N-representability conditions along a potential curve: starting from 5 electrons in 6 orbitals of the radical [Li][AsH] with its Li–As–H angle at 85°

We compare three geometries.
A. The radical AsHLi (SMILES [Li][AsH]), with its Li–As–H angle set to 85°. Bond lengths in Å: Li–As 2.36; As–H 1.57.
B. The radical AsHLi, with its Li–As–H angle set to 125°. Bond lengths in Å: Li–As 2.36; As–H 1.57.
C. The radical AsHLi, with its Li–As–H angle set to 165°. Bond lengths in Å: Li–As 2.36; As–H 1.57.

We keep 5 electrons in 6 localized ROHF/def2-SVP orbitals of the doublet, and freeze the other 32. Filled in the mean field: 1 = σ(Li–As), 2 = σ(As–H). Half filled: 3 = p(As). Empty: 4 = p(Li), 5 = σ*(Li–As), 6 = σ*(As–H).

H = Σ h_pq E_pq + ½ Σ (pq|rs)(E_pq E_rs − δ_qr E_ps), where E_pq = a_p†a_q + b_p†b_q, and a and b annihilate up and down electrons. Our bounds are for this finite model, defined by these rounded integrals, with h_pq = h_qp, (pq|rs) = (qp|rs) = (rs|pq) and all others zero. Repulsion integrals under 15 were replaced by their mean field. All energies are in millihartree. H leaves out the nuclear repulsion and the frozen electrons' energy, which change with the geometry, so only the gaps can be compared between geometries. Each integral is given at A/B/C.
h11 = −1809/−1840/−1917, h22 = −1931/−1908/−1914, h33 = −1526/−1523/−1536, h44 = −890/−854/−823, h55 = −1060/−1027/−966, h66 = −1365/−1359/−1377, h12 = −140/−136/−165, h15 = 199/218/210, h16 = −84/−87/−71, h25 = 30/0/0, h26 = −41/−54/−68, h34 = 120/146/176, h56 = 43/63/99
(11|11) = 459/465/460, (11|22) = 299/292/293, (11|33) = 346/351/364, (11|44) = 233/233/224, (11|55) = 304/307/301, (11|66) = 317/314/321, (22|22) = 545/545/541, (22|33) = 309/307/306, (22|44) = 184/165/159, (22|55) = 248/231/213, (22|66) = 472/488/499, (33|33) = 366/365/364, (33|44) = 202/202/202, (33|55) = 260/260/255, (33|66) = 318/316/314, (44|44) = 258/258/258, (44|55) = 216/217/221, (44|66) = 184/173/169, (55|55) = 246/248/249, (55|66) = 252/241/227, (66|66) = 457/481/502
(12|12) = 16/16/19, (13|13) = 49/54/67, (15|15) = 45/46/42, (16|16) = 28/30/38, (23|23) = 17/16/17, (26|26) = 119/124/128, (34|34) = 22/22/22, (36|36) = 17/17/17, (45|45) = 27/27/26
(11|15) = −62/−68/−75, (11|16) = 0/0/−29, (11|26) = 50/58/65, (11|34) = −26/−28/−38, (22|12) = 24/28/38, (22|15) = −43/−48/−42, (22|16) = 42/43/50, (22|25) = −30/0/0, (22|26) = −84/−81/−78, (22|34) = −35/−46/−50, (33|15) = −51/−53/−52, (33|26) = 44/47/48, (33|34) = −47/−47/−48, (44|16) = 0/0/−17, (44|26) = 0/21/25, (44|34) = 16/16/16, (55|15) = −21/−23/−21, (55|16) = 0/0/−20, (55|26) = 20/29/33, (66|12) = 0/16/24, (66|15) = −50/−54/−49, (66|16) = 22/27/35, (66|25) = −25/0/0, (66|26) = −64/−74/−83, (66|34) = −39/−45/−48
(12|16) = 18/20/25, (13|45) = 21/22/23, (15|26) = −18/−17/−16, (15|34) = 22/23/21, (23|36) = 0/15/15, (26|56) = −15/0/0

We want one set of conditions that bounds the energy E of the lowest doublet well at all three geometries. Which are needed where? The variational 2-RDM (two-electron reduced density matrix) lower bound, or bootstrap, is a semidefinite program. Its unknowns are the one- and two-body moments (expectation values), and it minimizes ⟨H⟩ under conditions that the true state meets. The moments that it finds, the minimizer, need not be those of any state. They can be taken real, and averaged over spin rotations and the changes of orbitals' signs that leave H unchanged. For an open shell, averaging over rotations makes the program smaller but the bound weaker. We start with the sum rules ⟨N⟩ = 5, ⟨E_pq N⟩ = 5⟨E_pq⟩ and ⟨S²⟩ = ¾, and with ⟨O†O⟩ ≥ 0 for every O that removes two electrons (the P condition), adds two (Q) or moves one (G). At each step we try further conditions, going on to larger ones, up to a limit, if none gains much. We shortlist them by their results, and from that list keep the cheapest that lowers the largest gap at least half as much as the best.

For orbital 1, say, α1 = a1†a1, β1 = b1†b1, α1′ = 1 − α1, n1 = E11, m1 = 2 − n1, S1 is its spin, and z1 and s1 project on zero and single occupation. Numbers are computed in floating point unless they are called proved. Proved bounds are rounded outwards. Unproved energies and gains can be off by 1 in their last digit, as we round them so that they add up. Working uses the printed numbers, an expectation value given without working uses the unrounded moments, and a 0 may be a small number rounded.

The upper bounds come from trial states. Their main configurations are given as the number of electrons in each orbital, with their weights rounded down.
At A, the lowest doublet eigenvector is at −5612.117, with 221000 98.1%, 201002 1.1%, 021020 0.20%, 120110 0.20%, 111011 0.06%, 111002 0.05%.
At B, the lowest doublet eigenvector is at −5646.726, with 221000 97.9%, 201002 1.2%, 211001 0.21%, 120110 0.19%, 021020 0.18%, 111011 0.05%.
At C, the lowest doublet eigenvector is at −5826.788, with 221000 97.9%, 201002 1.3%, 211001 0.22%, 120110 0.12%, 021020 0.11%, 021002 0.05%.

Step 1. P, Q and G leave gaps of 1.076, 2.569 and 2.554.

We look at A. We show a few of the moments, rounded, in units of 10⁻⁴. We mostly pick ones that differ a lot from the trial state's, or that a test below depends on.
moment | meaning | trial state | minimizer
z1 | σ(Li–As) empty | 26 | 41
m1m2 | holes in σ(Li–As) times holes in σ(As–H) | 15 | 95
m2n5 | holes in σ(As–H) times electrons in σ*(Li–As) | 12 | 72
S1·S3 | spin correlation of σ(Li–As) and p(As) | 0 | 27
S3·S5 | spin correlation of p(As) and σ*(Li–As) | 0 | −37
E61² | a pair from σ(Li–As) to σ*(As–H) | −438 | −725
E41E53 | electrons from σ(Li–As) to p(Li) and from p(As) to σ*(Li–As) | 315 | 436
Against the trial state, the minimizer changes the terms of H that move no electrons by +1.89. Among the others, it saves most on moving a pair from σ(Li–As) to σ*(As–H) (−0.80), then two electrons from σ(Li–As) and p(As) to p(Li) and σ*(Li–As) (−0.50), then a pair from σ(Li–As) to σ*(Li–As) (−0.45).

To find the numbered tests, we scan thousands of simple inequalities at the minimizer, and pick a few that it breaks, favouring short ones with a large estimated gain.

(1) The spin of p(As) can couple to σ(Li–As) only while that holds one electron, and S1·S3 is −¾ in a singlet and ¼ in a triplet. So S1·S3 ≤ ¼ s1.
⟨¼ s1 − S1·S3⟩ = ¼(38) − 27 = −17.5, which is impossible. The trial state gives 8.4.

We look at B.
moment | meaning | trial state | minimizer
z1 | σ(Li–As) empty | 23 | 46
m1m2 | holes in σ(Li–As) times holes in σ(As–H) | 10 | 112
S3·S5 | spin correlation of p(As) and σ*(Li–As) | 0 | −31
E61² | a pair from σ(Li–As) to σ*(As–H) | −392 | −911
E32E63 | electrons from σ(As–H) to p(As) and from p(As) to σ*(As–H) | −640 | −1071
Against the trial state, the minimizer changes the terms of H that move no electrons by +3.13. Among the others, it saves most on moving a pair from σ(Li–As) to σ*(As–H) (−1.56), then an electron from σ(As–H) to σ*(As–H) (−1.40), then two electrons from σ(Li–As) and σ(As–H) to σ*(Li–As) and σ*(As–H) (−1.02).

Erdahl's T1 condition is ⟨O†O + OO†⟩ ≥ 0 for any sum O of products of three annihilators. The three-body terms cancel.
(2) This tests the amplitude for moving an electron from σ(As–H) to σ*(As–H) with the T1 operators u = a2b3a6, v = a2b2a3 and w = a3a6b6, writing (u,v) for ⟨u†v + vu†⟩.
(u,u) = ⟨α2β3α6 + α2′β3′α6′⟩ = ⟨α2′ − α2′β3 − α2′α6 + β3α6⟩ = 151 − 79 − 147 + 75 = 0
(v,v) = ⟨α2β2α3 + α2′β2′α3′⟩ = ⟨α3 + α2′β2′ − α2′α3 − β2′α3⟩ = 4990 + 146 − 78 − 79 = 4979
(w,w) = ⟨α3α6β6 + α3′α6′β6′⟩ = ⟨1 − α3 − α6 − β6 + α3α6 + α3β6 + α6β6⟩ = 10000 − 4990 − 152 − 152 + 82 + 75 + 149 = 5012
(u,v) = ⟨a6†b3†b2a3⟩ = −358
(u,w) = ⟨−a3†b6†b3a2⟩ = 358
(v,w) = ⟨a6†b6†b2a2⟩ = −1116
For O = 19u + v − w, (O,O) = 361(0) + 4979 + 5012 + 38(−358) − 38(358) − 2(−1116) = −14985, which is impossible. The trial state gives 2919. Mixing in 14985/17904 ≈ 84% of the trial state would repair it, so alone it can close at most that much of the gap.

(3) W = 3 S1·S5 − 2 S1·S3 vanishes unless σ(Li–As) has an unpaired electron. If only orbital 5 has one too, W ≥ −9/4, and if only 3 has, W ≥ −½. If both have, W is ¼ in the quartet and −¼ ± ½√19 in the doublets. So, rounding down, W ≥ −(5/2) s1.
⟨(5/2) s1 + 3 S1·S5 − 2 S1·S3⟩ = (5/2)(31) + 3(−25) − 2(22) = −41.5, which is impossible. The trial state gives 17.8. So alone it can close at most 41.5/59.3 ≈ 70% of the gap.

We look at C.
moment | meaning | trial state | minimizer
m1m2 | holes in σ(Li–As) times holes in σ(As–H) | 9 | 96
m1n5 | holes in σ(Li–As) times electrons in σ*(Li–As) | 68 | 138
m1n6 | holes in σ(Li–As) times electrons in σ*(As–H) | 35 | 111
S3·S5 | spin correlation of p(As) and σ*(Li–As) | 0 | −30
E61² | a pair from σ(Li–As) to σ*(As–H) | −452 | −864
Against the trial state, the minimizer changes the terms of H that move no electrons by +3.34. Among the others, it saves most on moving a pair from σ(Li–As) to σ*(As–H) (−1.57), then an electron from σ(As–H) to σ*(As–H) (−1.36), then two electrons from σ(Li–As) and σ(As–H) to σ*(Li–As) and σ*(As–H) (−0.94).

(4) X = α5 + α6 − α1′ takes integer values, so X(X − 1) ≥ 0.
⟨½X(X − 1)⟩ = ⟨α1′ − α1′α5 − α1′α6 + α5α6⟩ = 50 − 41 − 28 + 8 = −11, which is impossible. The trial state gives 0.3.

T2 is like T1, but for products of a creator followed by two annihilators. Braces limit O to some orbitals. Three sets in braces give the orbitals for each of O's three factors. Doublet or quartet limits O to that spin. We can ask that a few orbitals have a positive reduced density matrix, with only the electron numbers and spins that the other orbitals can complete. Its higher moments are new unknowns, shared with any other condition on those orbitals.
A condition's cost is its number of Lagrange multipliers: one for an equation or inequality, and r(r + 1)/2 for each spin block with r rows, which makes 2034 for P, Q and G. Its gain is the rise in the bound when we add it and solve again.
To search for good orbitals for a type of condition, we estimate the gains of many choices at one geometry, solve with up to three of the most promising, and list the best at that geometry. Other candidates may just take the orbitals of a numbered test. In all we solve with 18 conditions, and list 11.
condition | cost | gain at A | gain at B | gain at C | largest gap
(3) alone | 1 | 0.052 | 0.082 | 0.069 | 2.487
(2) alone | 1 | 0.000 | 0.544 | 0.447 | 2.107
(2) with any coefficients | 6 | 0.000 | 0.546 | 0.449 | 2.105
density matrix of {1,3} | 15 | 0.090 | 0.057 | 0.059 | 2.512
T2 on {1,3} | 39 | 0.058 | 0.032 | 0.037 | 2.537
doublet T2 on {2,6}†{3}{1,2,6} | 78 | 0.028 | 0.710 | 0.640 | 1.914
T2 on {1,2,5}†{3}{1,5} | 99 | 0.108 | 0.129 | 0.116 | 2.440
density matrix of {1,3,5} | 104 | 0.124 | 0.169 | 0.148 | 2.406
density matrix of {2,3,6} | 104 | 0.017 | 1.334 | 1.137 | 1.417
density matrix of {1,5,6} | 104 | 0.083 | 0.267 | 0.317 | 2.302
quartet T2 on {1,2,5,6} | 300 | 0.584 | 0.852 | 0.846 | 1.717
We keep doublet T2 on {2,6}†{3}{1,2,6}, and the gaps become 1.048, 1.859 and 1.914.

Step 2. The largest gap is at C.
moment | meaning | trial state | minimizer
m2n6 | holes in σ(As–H) times electrons in σ*(As–H) | 570 | 597
S1·S3 | spin correlation of σ(Li–As) and p(As) | 0 | 21
S3·S6 | spin correlation of p(As) and σ*(As–H) | −12 | −38
E21² | a pair from σ(Li–As) to σ(As–H) | 55 | 85
E61² | a pair from σ(Li–As) to σ*(As–H) | −452 | −808

(5) This tests the amplitude for moving a pair from σ(Li–As) to σ(As–H) with the T1 operators u = a2b2a6 and v = a1b1a6.
(u,u) = ⟨α2β2α6 + α2′β2′α6′⟩ = ⟨α6 + α2′β2′ − α2′α6 − β2′α6⟩ = 159 + 139 − 148 − 150 = 0
(v,v) = ⟨α1β1α6 + α1′β1′α6′⟩ = ⟨α6 + α1′β1′ − α1′α6 − β1′α6⟩ = 159 + 36 − 25 − 22 = 148
(u,v) = ⟨a2†b2†b1a1⟩ = 43
For O = 4u − v, (O,O) = 16(0) + 148 − 8(43) = −196, which is impossible. The trial state gives 48.

(6) X = β3 + β6 − α6 takes integer values, so X(X − 1) ≥ 0.
⟨½X(X − 1)⟩ = ⟨α6 − β3α6 + β3β6 − α6β6⟩ = 159 − 96 + 71 − 153 = −19, which is impossible. The trial state gives 6.9. So alone it can close at most 19/25.9 ≈ 73% of the gap.

We solve with 16 conditions, and list 8.
condition | cost | gain at A | gain at B | gain at C | largest gap
(6) alone | 1 | 0.000 | 0.332 | 0.239 | 1.675
(5) with any coefficients | 3 | 0.062 | 0.182 | 0.135 | 1.779
T2 on {3,6} | 39 | 0.000 | 0.332 | 0.253 | 1.661
quartet T2 on {2,3,6} | 45 | 0.003 | 0.554 | 0.428 | 1.486
density matrix of {1,2,6} | 104 | 0.483 | 0.900 | 0.892 | 1.022
quartet T2 on {1,2,3,6} | 300 | 0.143 | 0.632 | 0.470 | 1.444
density matrices of {1,2,5}, {1,2,6} and {1,3,5} | 312 | 0.754 | 1.129 | 1.098 | 0.816
density matrices of {1,2,5}, {1,2,6} and {2,3,6} | 312 | 0.629 | 1.242 | 1.154 | 0.760
We keep the density matrix of {1,2,6}, and the gaps become 0.565, 0.959 and 1.022.

Step 3. The largest gap is at C. The unit is now 10⁻⁵.
moment | meaning | trial state | minimizer
n5 | electrons in σ*(Li–As) | 465 | 705
z1 | σ(Li–As) empty | 177 | 250
m1n5 | holes in σ(Li–As) times electrons in σ*(Li–As) | 675 | 986
S1·S3 | spin correlation of σ(Li–As) and p(As) | 3 | 122
E65 | an electron from σ*(Li–As) to σ*(As–H) | −317 | −588

(7) W = 3 S1·S5 − 5 S1·S3 vanishes unless σ(Li–As) has an unpaired electron. If only orbital 5 has one too, W ≥ −9/4, and if only 3 has, W ≥ −5/4. If both have, W is −½ in the quartet and −3 or 4 in the doublets. So W ≥ −3 s1.
⟨3 s1 + 3 S1·S5 − 5 S1·S3⟩ = 3(290) + 3(−167) − 5(122) = −241, which is impossible. The trial state gives 278. So alone it can close at most 241/519 ≈ 46% of the gap.

(8) This tests the amplitude for moving an electron from σ(Li–As) to σ(As–H) with the T1 operators u = a1a5a6 and v = a2a5a6.
(u,u) = ⟨α1α5α6 + α1′α5′α6′⟩ = ⟨α1′ − α1′α5 − α1′α6 + α5α6⟩ = 395 − 302 − 162 + 38 = −31, which is already impossible
(v,v) = ⟨α2α5α6 + α2′α5′α6′⟩ = ⟨α2′ − α2′α5 − α2′α6 + α5α6⟩ = 1592 − 75 − 1464 + 38 = 91
(u,v) = ⟨−a2†a1 + a2†a1α5 + a2†a1α6⟩ = −289 + 18 + 190 = −81
For O = 2u + v, (O,O) = 4(−31) + 91 + 4(−81) = −357, which is impossible. The trial state gives 35.

We solve with 24 conditions, and list 12.
condition | cost | gain at A | gain at B | gain at C | largest gap
(7) alone | 1 | 0.031 | 0.009 | 0.014 | 1.008
T1 on {5}{6}{1,2} | 13 | 0.019 | 0.044 | 0.045 | 0.977
T2 on {5,6} | 39 | 0.000 | 0.004 | 0.006 | 1.016
density matrix of {1,3,5} | 104 | 0.094 | 0.123 | 0.085 | 0.937
doublet T2 on {3,4}†{1,2}{5,6} | 136 | 0.031 | 0.109 | 0.081 | 0.941
doublet T2 on {1,2,5}†{1,5}{3,4} | 300 | 0.068 | 0.071 | 0.052 | 0.970
quartet T2 on {1,2,5,6} | 300 | 0.205 | 0.130 | 0.174 | 0.848
doublet T2 on {3,4}†{1,2,5}{1,5,6} | 406 | 0.065 | 0.144 | 0.127 | 0.895
density matrices of {1,2,3}, {1,2,5}, {1,5,6} and {2,3,6} | 416 | 0.230 | 0.519 | 0.505 | 0.517
T2 on {1,5,6}†{2,6}{1,2,5,6} | 786 | 0.134 | 0.143 | 0.158 | 0.864
density matrix of {1,2,5,6} | 846 | 0.299 | 0.651 | 0.732 | 0.308
T1 on {1,2,3,5,6} | 875 | 0.270 | 0.436 | 0.454 | 0.568
We keep the density matrices of {1,2,3}, {1,2,5}, {1,5,6} and {2,3,6}, and the gaps become 0.335, 0.440 and 0.517.

Step 4. The largest gap is at C.
moment | meaning | trial state | minimizer
s3 | p(As) singly occupied | 99854 | 99737
m2n5 | holes in σ(As–H) times electrons in σ*(Li–As) | 115 | 286
S1·S3 | spin correlation of σ(Li–As) and p(As) | 3 | 69
E21 | an electron from σ(Li–As) to σ(As–H) | 440 | 562
E65 | an electron from σ*(Li–As) to σ*(As–H) | −317 | −544

(9) This tests the amplitude for moving an electron from σ*(Li–As) to σ*(As–H) with the T1 operators u = a1a2a5 and v = a1a2a6.
(u,u) = ⟨α1α2α5 + α1′α2′α5′⟩ = ⟨α5 + α1′α2′ − α1′α5 − α2′α5⟩ = 305 + 43 − 256 − 74 = 18
(v,v) = ⟨α1α2α6 + α1′α2′α6′⟩ = ⟨α6 + α1′α2′ − α1′α6 − α2′α6⟩ = 1628 + 43 − 138 − 1459 = 74
(u,v) = ⟨a6†a5 − a6†a5α1′ − a6†a5α2′⟩ = −272 − (−44) − (−165) = −63
For O = 3u + 2v, (O,O) = 9(18) + 4(74) + 12(−63) = −298, which is impossible. The trial state gives 160.

We solve with 14 conditions, and list 6.
condition | cost | gain at A | gain at B | gain at C | largest gap
T1 on {1}{2}{5,6} | 13 | 0.008 | 0.017 | 0.021 | 0.496
density matrices of {1,3,5} and {3,5,6} | 208 | 0.081 | 0.079 | 0.069 | 0.448
T2 on {1,4,5}†{1,3}{3,5} | 276 | 0.018 | 0.018 | 0.006 | 0.511
quartet T2 on {1,2,5,6} | 300 | 0.070 | 0.050 | 0.064 | 0.453
T2 on {1,3,5} | 423 | 0.013 | 0.012 | 0.002 | 0.515
density matrix of {1,2,5,6} | 846 | 0.124 | 0.237 | 0.322 | 0.211
We keep the density matrix of {1,2,5,6}, and the gaps become 0.211, 0.203 and 0.195.

T2′ extends T2 by letting each of its two squares add its own single annihilators, on any of the same orbitals, to O.
The non-parallelity error, the largest gap less the smallest, has gone from 1.493 to 0.016. For comparison, P, Q and G would leave 0.227, 0.437 and 0.444 with all of T1 at a cost of 2695, or 0.030, 0.041 and 0.038 with all of T2′ at a cost of 30201.

For the member of the multiplet with Sz = S, which S₊ annihilates, instead of the average over rotations, P, Q and G alone would cost 5772 and leave an energy gap of 0.707 at A, 1.028 at B and 1.087 at C.

For the conditions that we kept, the Lagrange multipliers write H as a constant plus terms with nonnegative expectation values (a sum-of-squares certificate, too long to print). Rounding them and the trial states, checking in exact arithmetic and rounding the result outwards proves −5612.328 ≤ E(A) ≤ −5612.116, −5646.930 ≤ E(B) ≤ −5646.726 and −5826.984 ≤ E(C) ≤ −5826.787.
Evaluating the certificate in the trial state shows where the remaining gap at A is, rounded so as to add up: 0.025 in P, 0.008 in Q, 0.108 in G, 0.001 in the density matrix of {1,2,6}, 0.060 in the density matrices of {1,2,3}, {1,2,5}, {1,5,6} and {2,3,6} and 0.009 in the density matrix of {1,2,5,6}. The other condition has under 0.001.